The best order of 7 unequal ions on a ring

7 classical particles move on a circle of radius 1: 2 of kind A (charge q = 1), 2 of kind B (charge q = 3), 2 of kind C (charge q = 4) and 1 of kind D (charge q = 9). A pair at chord distance r adds qq′/r. Find the order in the ground state, and enclose its energy E₀.

Bounds, including the cost of other orders, are rounded outwards (lower ones down, upper ones up), and the closest rival's energy down and its slack up. Percentages come from the printed bounds.

Clusters first. Each pair is best off diametrically opposite, which gives AA 1 × 0.5, AB 4 × 1.5, AC 4 × 2, AD 2 × 4.5, BB 1 × 4.5, BC 4 × 6, BD 2 × 13.5, CC 1 × 8, CD 2 × 18. So E₀ ≥ 123. The sum of a triple's three such pair energies has the minimum (certified as below) AAB 3.954 (×2), AAC 5.032 (×2), AAD 10.305 (×1), ABB 8.437 (×2), ABC 10.611 (×8), ABD 21.231 (×4), ACC 13.321 (×2), ACD 26.573 (×4), BBC 19.019 (×2), BBD 35.587 (×1), BCC 23.051 (×2), BCD 42.503 (×4), CCD 50.162 (×1). Each pair lies in 5 triples, and dividing the total by 5 gives E₀ ≥ 137.55. The 35 clusters of 4, divided by 10, give 149.32. The 21 clusters of 5, divided by 10, give 159.39.

In a fixed cyclic order a pair's angle θ stays between 0 and 2π, and with r = 2 sin(θ/2) its energy has a second derivative of at least (1/8)qq′. Under shifts δ with Σqδ = 0, the pairs' Taylor terms ½ × (1/8)qq′(δ − δ′)² add up to (25/16)Σqδ², as Σq = 25. So trial angles with net torques G (per radian) bound their whole order by E ≥ E_trial − Σ (4/25)G²/q. Take ABCBCAD at 0, 37.3, 91.4, 145.5, 199.9, 242.2, 301.5 degrees. For each later particle, a row gives the distance, the pair energy and the torque on that particle, each calculated from the angles.
A₁ | 0.64, 4.69063, 6.9489 | 1.431, 2.7945, 1.3635 | 1.91, 1.57065, 0.2438 | 1.97, 2.03054, −0.1781 | 1.713, 0.58393, −0.1761 | 0.977, 9.20959, −8.2225
B₂ | 0.91, 13.19354, 12.919 | 1.62, 5.55527, 2.0107 | 1.977, 6.06984, 0.4644 | 1.953, 1.53612, −0.1696 | 1.484, 18.19466, −8.2201
C₃ | 0.91, 13.19354, 12.919 | 1.623, 9.85739, 3.5482 | 1.935, 2.06674, 0.2692 | 1.931, 18.63934, −2.5059
B₄ | 0.914, 13.12629, 12.7705 | 1.494, 2.00745, 0.8927 | 1.956, 13.8016, 1.4668
C₅ | 0.722, 5.54307, 7.164 | 1.55, 23.22747, 9.4719
A₆ | 0.989, 9.09641, 7.99
particle | G | slack
A₁ | 0.0205 | 6.72×10⁻⁵
B₂ | −0.0555 | 0.000164
C₃ | 0.052 | 0.000108
B₄ | 0.0435 | 0.000101
C₅ | −0.0309 | 3.82×10⁻⁵
A₆ | −0.0098 | 1.54×10⁻⁵
D₇ | −0.0198 | 6.97×10⁻⁶
The rows' pair energies sum to 20.87984 + 44.54943 + 43.75701 + 28.93534 + 28.77054 + 9.09641. The minimum for ABCBCAD is therefore in [175.98806, 175.98857].

trial for ABCBCAD | lower | upper | gap/E₀
equal spacing | 162 | 178 | 9.1%
equilibrium rounded to 5° | 175.24 | 176.06 | 0.47%
equilibrium rounded to 1° | 175.939 | 175.996 | 0.032%
equilibrium rounded to 0.1° | 175.98806 | 175.98857 | 0.00029%
Measured from the final upper bound, the cluster bounds leave 30%, 22%, 15% and 9.4%.

The closest rival, ABCCBAD, taken at 0, 37.3, 91.7, 151.3, 205.7, 243, 301.5, has the torques 0.012, 0.021, −0.039, 0.039, −0.021, −0.012, 0, so it can't go below its energy less its slack, 175.99092 − 0.00022 = 175.9907. Certifying all 48 orders (up to rotation and reflection) at their equilibria, in interval arithmetic, took 0.06 s. The table has the lowest 14 and the highest two.
rank | order | spacings, each to the nearest degree | E, at least
1 | ABCBCAD | 37, 54, 54, 54, 42, 59, 59 | 175.988501
2 | ABCCBAD | 37, 54, 60, 54, 37, 59, 59 | 175.99090
3 | ACBBCAD | 42, 54, 49, 54, 42, 59, 59 | 176.0144
4 | ABBCCAD | 37, 49, 54, 60, 42, 59, 58 | 176.0193
5 | ACACBBD | 42, 40, 40, 54, 50, 75, 59 | 176.164
6 | ABCACBD | 37, 54, 40, 40, 55, 76, 59 | 176.170
7 | ABCCABD | 37, 54, 59, 40, 36, 75, 59 | 176.184
8 | ABDACBC | 36, 75, 59, 42, 54, 54, 40 | 176.188
9 | AACCBBD | 25, 40, 59, 54, 50, 75, 57 | 176.240
10 | ABCBDAC | 35, 54, 55, 76, 59, 42, 39 | 176.244
11 | ABACCBD | 37, 35, 39, 59, 55, 76, 58 | 176.244
12 | AACBCBD | 25, 39, 54, 54, 55, 76, 57 | 176.246
13 | ABCADBC | 35, 54, 42, 59, 76, 55, 39 | 176.248
14 | ABBDACC | 35, 49, 75, 59, 42, 59, 39 | 176.254
47 | AABBCDC | 23, 34, 48, 54, 82, 81, 39 | 176.986
48 | AABCDCB | 22, 33, 54, 82, 82, 54, 33 | 177.11
The first equilibrium's energy is at most 175.988502. So 175.988501 ≤ E₀ ≤ 175.988502, and the ground state is ABCBCAD. Any inequivalent order costs at least 0.0023 more, about 0.0013% of E₀.